Bose–Hubbard model on the simple cubic lattice at filling 1

Each site of the infinite simple cubic lattice holds any number of bosons, n = b†b. A site has 6 neighbours.
H = −Σ_⟨ij⟩ K_ij + Σ u_i, with K_ij = b_i†b_j + h.c. and u = 30n(n − 1).
Bound e, the lowest energy per site at mean density ⟨n⟩ = 1.

Bounds and percentage ranges are rounded outwards (lower ends down, upper ends up). Gaps and other percentages come from the printed numbers.

Anderson's bound writes H as a sum of overlapping cluster Hamiltonians h, each at least its lowest level. A chemical potential handles the density: replacing u by v = u − 4n shifts e by −4. Each h conserves N = Σ n, so small N can be diagonalized (levels at or near the minimum are rounded down, to certified floors). For the tail of large N, h is bounded by a sum of one-site floors, since ±K_ij ≤ n_i + n_j.
A bond has h = −K₁₂ + (1/6)(v₁ + v₂). On |1, 1⟩, |2, 0⟩ (symmetrized) it is [−4/3, −2; −2, 26/3]. For N = 0…2 the lowest levels are 0, −1.667, −1.7185. For whole n the floor is 5n² − (20/3)n ≥ 8n − 29/3 on each end, so h ≥ 8N − 58/3, which is at least 4.6666 from N = 3 on. So e ≥ 4 + 3 × (−1.7185) ≥ −1.156.

For the star of bonds around a site, let h be 0.84u − 23.46n at the centre, plus the mean of 0.16u − 1.5n − 3K over its 6 neighbours. For N = 0…10 the lowest levels are 0, −23.524, −23.946, −24.317, −24.636, −24.898, −25.098, −25.2264, −24.202, −23.068, −21.827, and none is below −20.478 from there to N = 13. For whole n the floor is 25.2n² − 51.66n ≥ 2n − 28.46 on the centre and 0.8n² − 1.55n ≥ 2n − 3.9 on each of 6 tips, so h ≥ 2N − 51.86, which is at least −23.86 from N = 14 on. The stars add up to H with u replaced by u − 24.96n, so e ≥ 24.96 − 25.2264 ≥ −0.267.

Trial states bound e from above. The best Gutzwiller product of one-site states that was found has n = 1. On-site energy 0 and hopping 0 give e ≤ 0.000. Products of clusters of 2 sites, holding 1/6 of the bonds, give −0.033. Those of 4 sites, holding 1/3 of the bonds, give −0.066. A pair gas starts from n = 1 everywhere, with energy 0. Exciting a bond to (|2, 0⟩ + |0, 2⟩)/√2 costs Δ = 60, with matrix element τ = 2. Let ψ be the square root of a distribution that excites disjoint bonds with weight y² each, y = 0.033. As ψ ≥ 0 and no off-diagonal element of H is positive, other hops can be dropped, and a bond that is excited with probability w adds at most w(Δ − 2τ/y). The monomer–dimer recursion gives w ≥ 0.001076. With 3 bonds per site that adds at most −0.197, so e ≤ −0.197.

In the table, a cluster's bonds first have equal weights within a class, each with its share of its ends. Then each u, n and bond gets its own weight. The chemical potential is optimized for every entry. Sectors up to the listed N are certified one by one, on symmetric states, which hold the lowest level by Perron–Frobenius. A double star is a bond and every bond that touches it. An asterisk means that the tail's floor is reached, so a higher N could do better. Gaps from the reweighted bounds to −0.197 are relative to T = 0.391, the size of the retained hopping energy in the pair gas.
clusters | sites | N ≤ | states in the largest sector | e ≥ (equal) | e ≥ (reweighted) | gap | seconds
bonds | 2 | 24 | 13 | −1.156 | −1.156 | 245% | 0.04
4-rings | 4 | 8 | 29 | −0.614 | −0.614 | 107% | 0.03
two 4-rings on one bond | 6, 6 | 11 | 1120 | −0.514 | −0.436 | 61% | 0.7
stars | 7 | 13 | 298 | −0.361 | −0.267 | 18% | 0.2
double stars | 12 | 21 | 103899 | −0.343 | −0.248* | 13% | 59

For the double stars, leaving the weights of n, of u or of the bonds unoptimized gives −0.304, −0.334 or −0.265. With all weights free, also making equivalent sites agree on every P(n) up to n = 4 adds nothing visible. Thus −0.248 ≤ e ≤ −0.197, and the Gutzwiller bound is too high by 50% to 64% of T.

With the hopping scaled by s, using reweighted stars:
s | e ≥ | Gutzwiller e ≤ | its largest |⟨b⟩|
1/4 | −0.014 | 0.000 | 0
1/2 | −0.058 | 0.000 | 0
3/4 | −0.139 | 0.000 | 0
5/4 | −0.453 | 0.000 | 0
3/2 | −0.710 | 0.000 | 0
2 | −1.499 | −0.201 | 0.47
As e is concave in s, the true hopping energy at s = 1 is at least (−0.453 + 0.197)/0.25 = −1.024 and at most (−0.197 + 0.058)/0.5 = −0.278.